Two qubits with YY coupling, and two modes with transverse and anisotropic coupling

With Pauli matrices X, Y, Z and untruncated oscillators a and b, in units of a's quantum,
H = 0.5(Z₁ + Z₂) + Y₁Y₂ + a†a + 1.5b†b + 0.6(X₁ + X₂)(a + a†) + [(0.5(X₁ − X₂) − 0.25i(Y₁ − Y₂))b† + h.c.].
Bound the ground energy E from below, by sums of squares and by constraints on the ground state's moments.

Bounds are rounded outwards (lower ones down, upper ones up). Gaps and percentages come from the printed numbers, unless stated otherwise.

H is real and commutes with Z₁Z₂(−1)^(a†a + b†b) and the relabelling (2 → 1, 1 → 2, b → −b). A Ritz state with up to 12 quanta gives E ≤ −1.9699487, which is S ≈ 0.556 below the uncoupled level at −1.414. Dropping the squares A†A with A = 0.6(X₁ + X₂) + a and 1.5A†A with A = (1/3)(X₁ − X₂) − (1/6)i(Y₁ − Y₂) + b leaves −341/300 + (1/3)(Z₁ + Z₂) − (29/75)X₁X₂ + (13/12)Y₁Y₂, so E ≥ −2.7508, a gap of 1.4 S.

Any other squares A†A may be dropped too, if what remains acts on the qubits alone. Letting A combine a, a†, b, b† and qubit operators of the same symmetry gives −2.1126, closing 82% of that gap. Further terms in A, the best pair first, with the runners-up in brackets:
Z₁Z₂a and Z₁Z₂a†: −2.0208, 93% closed (in their place, the pair with Y₁Y₂a would reach about −2.0286 and that with X₁X₂b −2.1108).
(Z₁a + Z₂a) and (Z₁a† + Z₂a†): −2.0123, 95% closed (in their place, the pair with (Z₁a − Z₂a) would reach about −2.0139 and that with (i(X₁Y₂a − Y₁X₂a)) −2.0140).
(i(X₁Y₂a − Y₁X₂a)) and (i(X₁Y₂a† − Y₁X₂a†)): −2.0077, 95% closed (in their place, the pair with (Z₁a − Z₂a) would reach about −2.0080 and that with (i(X₁Y₂a + Y₁X₂a)) −2.0109).

Pruned and rounded, such a certificate is H = R + Σ Qᵢⱼvᵢ†vⱼ, with Q positive semidefinite and given by its lower triangle:
v = (X₁ + X₂, X₁Z₂ + Z₁X₂, i(Y₁Z₂ + Z₁Y₂), a, a†, Z₁Z₂a, Z₁Z₂a†),
Q = [0.159; −0.027, 0.023; 0.151, −0.057, 0.277; 0.17, 0.03, −0.004, 0.431; 0.032, −0.03, 0.076, −0.052, 0.043; 0.123, −0.037, 0.307, −0.051, 0.051, 0.463; 0.043, −0.037, 0.091, −0.051, 0.051, 0.052, 0.063].
v = (X₁ − X₂, i(Y₁ − Y₂), b),
Q = [0.194; −0.09, 0.044; 0.5, −0.25, 1.5].
Expanding reproduces H's terms with oscillators, for example:
X₁a: 0.17 + 0.032 + 0.307 + 0.091 = 0.6
X₁b: 0.5
iY₁b: 0.25
a†a: 0.431 + 0.043 + 0.463 + 0.063 = 1
b†b: 1.5
iY₁a: 0.037 − 0.037 = 0
X₁Z₂a: 0.03 − 0.03 = 0
iY₁Z₂a: −0.123 + 0.043 + 0.004 + 0.076 = 0
a²: −0.052 + 0.052 = 0
Z₁Z₂a²: −0.051 + 0.051 = 0
What remains is R = −1.5 + 0.26(Z₁ + Z₂) − 0.484X₁X₂ + 0.438Y₁Y₂ + 0.502Z₁Z₂, whose lowest eigenvalue gives E ≥ −2.057. This short version closes 89% of the first gap.

Allowing every A that is linear in the oscillators is the same as minimizing ⟨H⟩ over moments of degree 2 with all ⟨A†A⟩ ≥ 0, and gives −2.0035. An eigenstate also has ⟨[H, O]⟩ = 0, which that optimum violates. Of the most violated cases, these four gain most, with shares from unrounded bounds:
[H, X₁Z₂a] = −0.6Z₂ − 0.6iX₁Y₂ − X₁Z₂a + iY₁Z₂a − 1.2i(X₁Y₂a² + X₁Y₂a†a) + 0.5(X₁X₂ab − X₁X₂b†a + Z₁Z₂ab − Z₁Z₂b†a) + i(X₁Y₂ab + X₁Y₂b†a) has the mean −0.13. Imposed alone, it closes 43% of what is left.
[H, X₁a] = −0.6 − 0.6X₁X₂ − X₁a + iY₁a − 2iZ₁Y₂a + 0.5(Z₁ab − Z₁b†a) has the mean 0.098. Imposed alone, it closes 22% of what is left.
[H, iY₁a] = −0.6Z₁ − 0.6iY₁X₂ + X₁a − iY₁a − 1.2(Z₁a² + Z₁a†a) − Z₁ab − Z₁b†a has the mean 0.13. Imposed alone, it closes 9.0% of what is left.
[H, iY₁Z₂a] = 0.6(Y₁Y₂ − Z₁Z₂) − 2X₂a + X₁Z₂a − iY₁Z₂a + 1.2(Y₁Y₂a² + Y₁Y₂a†a − Z₁Z₂a² − Z₁Z₂a†a) + 0.5i(Y₁X₂ab − Y₁X₂b†a) − Y₁Y₂ab − Y₁Y₂b†a − Z₁Z₂ab − Z₁Z₂b†a has the mean −0.094. Imposed alone, it closes under 1% of what is left.
A ground state has ⟨O†[H, O]⟩ ≥ 0 as well, since O cannot lower its energy. The cases that limit the fourth moments are
O = a²: ⟨1.2(X₁a†²a + X₂a†²a) + 2a†²a²⟩ ≤ 0.
O = ab: ⟨0.5(X₁a†b†a − X₂a†b†a) − 0.25i(Y₁a†b†a − Y₂a†b†a) + 0.6(X₁a†b†b + X₂a†b†b) + 2.5a†b†ab⟩ ≤ 0.
O = b²: ⟨X₁b†²b − X₂b†²b − 0.5i(Y₁b†²b − Y₂b†²b) + 3b†²b²⟩ ≤ 0.

In the table O runs over the products whose commutator fits the degree, and ⟨Oᵢ†[H, Oⱼ]⟩ is a positive matrix.
constraints | moments | lower bound | gap/S | time
degree 2: squares | 38 | −2.0035 | 0.060 | 20 ms
and [H, O] | 38 | −1.9751 | 0.0093 | 20 ms
and O†[H, O] | 38 | −1.9751 | 0.0093 | 40 ms
degree 4: squares alone | 157 | −2.0035 | 0.060 | 90 ms
and O†[H, O] for O = a², ab, b² | 157 | −1.9730 | 0.0055 | 70 ms
and [H, O] | 157 | −1.97051 | 0.0010 | 0.1 s
and O†[H, O] | 157 | −1.9699527 | 7.2e-6 | 0.4 s
Squares of degree 4 alone gain nothing, as their quartic terms cannot cancel. The solver's residuals are bounded with the ground state's ‖aᵏψ‖ ≤ 1.2ᵏ and ‖bᵏψ‖ ≤ 1, which follow from taking those powers for O. Maximizing ⟨H⟩ under the last row's constraints gives E ≤ −1.96960 with no trial state.

With ⟨H⟩ held below the Ritz bound, the sixth row encloses these moments of the equal mixture of ground states:
moment | first row's optimum (uncertified) | proved
⟨Z₁⟩ | −0.371 | [−0.415, −0.410]
⟨Y₁Y₂⟩ | −0.499 | [−0.509, −0.504]
⟨X₁a⟩ | −0.772 | [−0.687, −0.678]
⟨X₁b⟩ | 0.014 | [0.0171, 0.0180]
⟨iY₁b⟩ | −0.084 | [−0.079, −0.076]
⟨a²⟩ | 0.926 | [0.813, 0.824]
⟨a†a⟩ | 0.755 | [0.60, 0.62]
⟨b†b⟩ | 0.013 | [0.009, 0.011]